Spin conditions in density-matrix bounds: NiB, (5e, 4o)

The bond length is set to 1.66 Å. H is the Coulomb Hamiltonian of 5 electrons in the 4 natural orbitals of a ²A₁ CASSCF/def2-SVP solution, with 14 inner orbitals (7 a₁, 1 a₂, 3 b₁, 3 b₂) kept full. This finite model is defined by its integrals in double precision, and its lower bounds say nothing about the continuum.

Orbitals (C2v labels; main atomic weights):
1 (a₁): σ; Ni 4s 47%, B 2p 27%
2 (a₁): σ; Ni 3d 72%, B 2p 27%
3 (a₁): Ni 3dδ
4 (a₁): σ*; Ni 4s 45%, B 2p 27%, non-valence 12%

The determinant Φ with occupations |2210⟩ and unpaired spins up lies at −1531.0396 hartree. E is H's lowest doublet eigenvalue, in millihartree (mEh) from there, and −E will be called the correlation energy. How much does each way of imposing the spin tighten the lower bound, and can the bounds order the doublet and the quartet of this H?

Energy bounds are rounded outwards (lower ones down, upper ones up). The gaps and percentages that follow come from the printed numbers, and are rounded up where marked ≤.

⟨H⟩ is linear in the one- and two-electron density matrices (the moments), so its minimum under conditions that every state obeys is a lower bound, here certified in interval arithmetic. The minimizing moments are called the optimum. With annihilators a, occupations n = a†a and their total N, ⟨B†B⟩ ≥ 0 for any linear combination B of monomials aa (D), a†a† (Q) or a†a (G). For aaa (T1) or a†aa (T2), the three-electron terms cancel in ⟨B†B + BB†⟩ ≥ 0. T2′ is ⟨B†B + CC†⟩ ≥ 0, where C is of type a†aa and B adds single annihilators to it.

Full CI (20 ²A₁ functions) gives a state Ψ with the leading weights |2210⟩ 0.966, |2012⟩ 0.024, |0212⟩ 0.0050, |2111⟩ 0.0049 and occupations 1.990, 1.947, 1.000, 0.064. Ψ proves E ≤ −33.638 and is numerically exact, so a lower bound's gap to that is its own slack. The lowest quartet (⁴A₁, led by |2111⟩ 0.913, |1211⟩ 0.079) is at most 267.383.

With only ⟨X(N − 5)⟩ = 0, for X = 1 or a†a, every spin is admitted. ⟨X(S_z − 1/2)⟩ = 0 admits every S ≥ 1/2. ⟨S²⟩ = 3/4 can also be put on spin-averaged moments. One can also fix ⟨S²⟩ together with any S_z of the doublet. In the top component, S_z = 1/2, which is Ψ's and has 3 ↑ and 2 ↓ electrons, ⟨S₋S₊⟩ = 3/4 − 1/2×3/2 = 0, so ⟨XS₊⟩ = 0 as well.

Lower bounds on E, with gaps over the correlation energy:
imposed | moments | DQG | DQG+T1 | DQG+T1+T2′ | seconds | ⟨S²⟩ at DQG
no spin | 86 | −38.19 (14%) | −34.271 (1.9%) | −33.639 (≤ 0.0030%) | 0.04/0.06/0.2 | 0.71
S², averaged | 86 | −37.65 (12%) | −34.269 (1.9%) | −33.639 (≤ 0.0030%) | 0.04/0.06/0.2 | 0.75
S_z = 1/2 alone | 198 | −33.640 (≤ 0.0060%) | −33.639 (≤ 0.0030%) | −33.639 (≤ 0.0030%) | 0.08/0.09/0.3 | 0.75
S², S_z = 1/2, S₊ | 198 | −33.640 (≤ 0.0060%) | −33.639 (≤ 0.0030%) | −33.639 (≤ 0.0030%) | 0.08/0.06/0.3 | 0.75

The top component closes 99.95% of the averaged DQG gap. In a true doublet, the projection theorem gives that component's n↑, n↓ = n/2 ± 2/3 ⟨s·S⟩ for an orbital with occupation n and spin s. At the DQG optima (uncertified):
orbital | n↑, n↓ in Ψ | top component | averaged n | averaged ⟨s·S⟩ | implied n↑, n↓
1 | 0.995, 0.995 | 0.995, 0.995 | 1.981 | 0.002 | 0.992, 0.989
2 | 0.975, 0.972 | 0.975, 0.972 | 1.933 | 0.003 | 0.969, 0.965
3 | 0.997, 0.003 | 0.997, 0.003 | 1.016 | 0.742 | 1.003, 0.013
4 | 0.033, 0.030 | 0.033, 0.030 | 0.070 | 0.003 | 0.037, 0.033
No doublet has n₃↑ = 1.003.

With averaged moments, the DQG optimum violates T1, for example on orbitals 2 [σ], 3 [Ni 3dδ] and 4 [σ*]. Take B₁ = a₃↑a₂↓a₂↑ and B₂ = a₄↑a₃↓a₂↑ (braces are anticommutators).
rounded mean of | averaged Ψ | DQG
{B₁†, B₁} = n₂↑n₂↓n₃↑ + (1−n₂↑)(1−n₂↓)(1−n₃↑) = 1 − n₂↑ − n₂↓ − n₃↑ + n₂↑n₂↓ + n₂↑n₃↑ + n₂↓n₃↑ | 0.4975 | 0.4962
{B₂†, B₂} = n₂↑n₃↓n₄↑ + (1−n₂↑)(1−n₃↓)(1−n₄↑) | 0.0058 | 0.0018
{B₁†, B₂} = [n₂↑ + (1−n₂↑)]a†₂↓a†₃↑a₄↑a₃↓ = a†₂↓a†₃↑a₄↑a₃↓ | −0.0327 | −0.0459
In the last column the cross term's size exceeds the Cauchy–Schwarz limit √(0.4962×0.0018) = 0.0299. For B = B₁ + 8B₂, ⟨B†B + BB†⟩ = 0.4962 + 64×0.0018 − 16×0.0459 = −0.1230, against 0.3455 in the averaged Ψ.

With averaged moments, the DQG optimum violates T2, for example on orbitals 2 [σ], 3 [Ni 3dδ] and 4 [σ*]. Take B₁ = a†₄↓a₃↑a₂↓ and B₂ = a†₄↓a₄↑a₃↓.
rounded mean of | averaged Ψ | DQG
{B₁†, B₁} = n₂↓n₃↑(1−n₄↓) + (1−n₂↓)(1−n₃↑)n₄↓ = n₄↓ + n₂↓n₃↑ − n₂↓n₄↓ − n₃↑n₄↓ | 0.496 | 0.495
{B₂†, B₂} = n₃↓n₄↑(1−n₄↓) + (1−n₃↓)(1−n₄↑)n₄↓ | 0.004 | −0.001
{B₁†, B₂} = [(1−n₄↓) + n₄↓]a†₂↓a†₃↑a₄↑a₃↓ = a†₂↓a†₃↑a₄↑a₃↓ | −0.033 | −0.046
The last column's −0.001 for B₂ is already impossible, and the cross term makes it worse. For B = B₁ + 7B₂, ⟨B†B + BB†⟩ = 0.495 − 49×0.001 − 14×0.046 = −0.198, against 0.230 in the averaged Ψ.

The quartet is bounded with averaged moments and ⟨S²⟩ = 15/4. With the top component's bounds and the two trial energies, that encloses its height above the doublet.
conditions | quartet ≥ | at least | at most
DQG | 267.382 | 267.382 − (−33.638) = 301.020 | 267.383 − (−33.640) = 301.023
DQG+T1 | 267.382 | 267.382 − (−33.638) = 301.020 | 267.383 − (−33.639) = 301.022
DQG+T1+T2′ | 267.382 | 267.382 − (−33.638) = 301.020 | 267.383 − (−33.639) = 301.022
DQG proves that the doublet is the lower of the two in these orbitals, and the last rung pins the splitting to a width of 0.002, or 0.00066% of the trial energies' difference.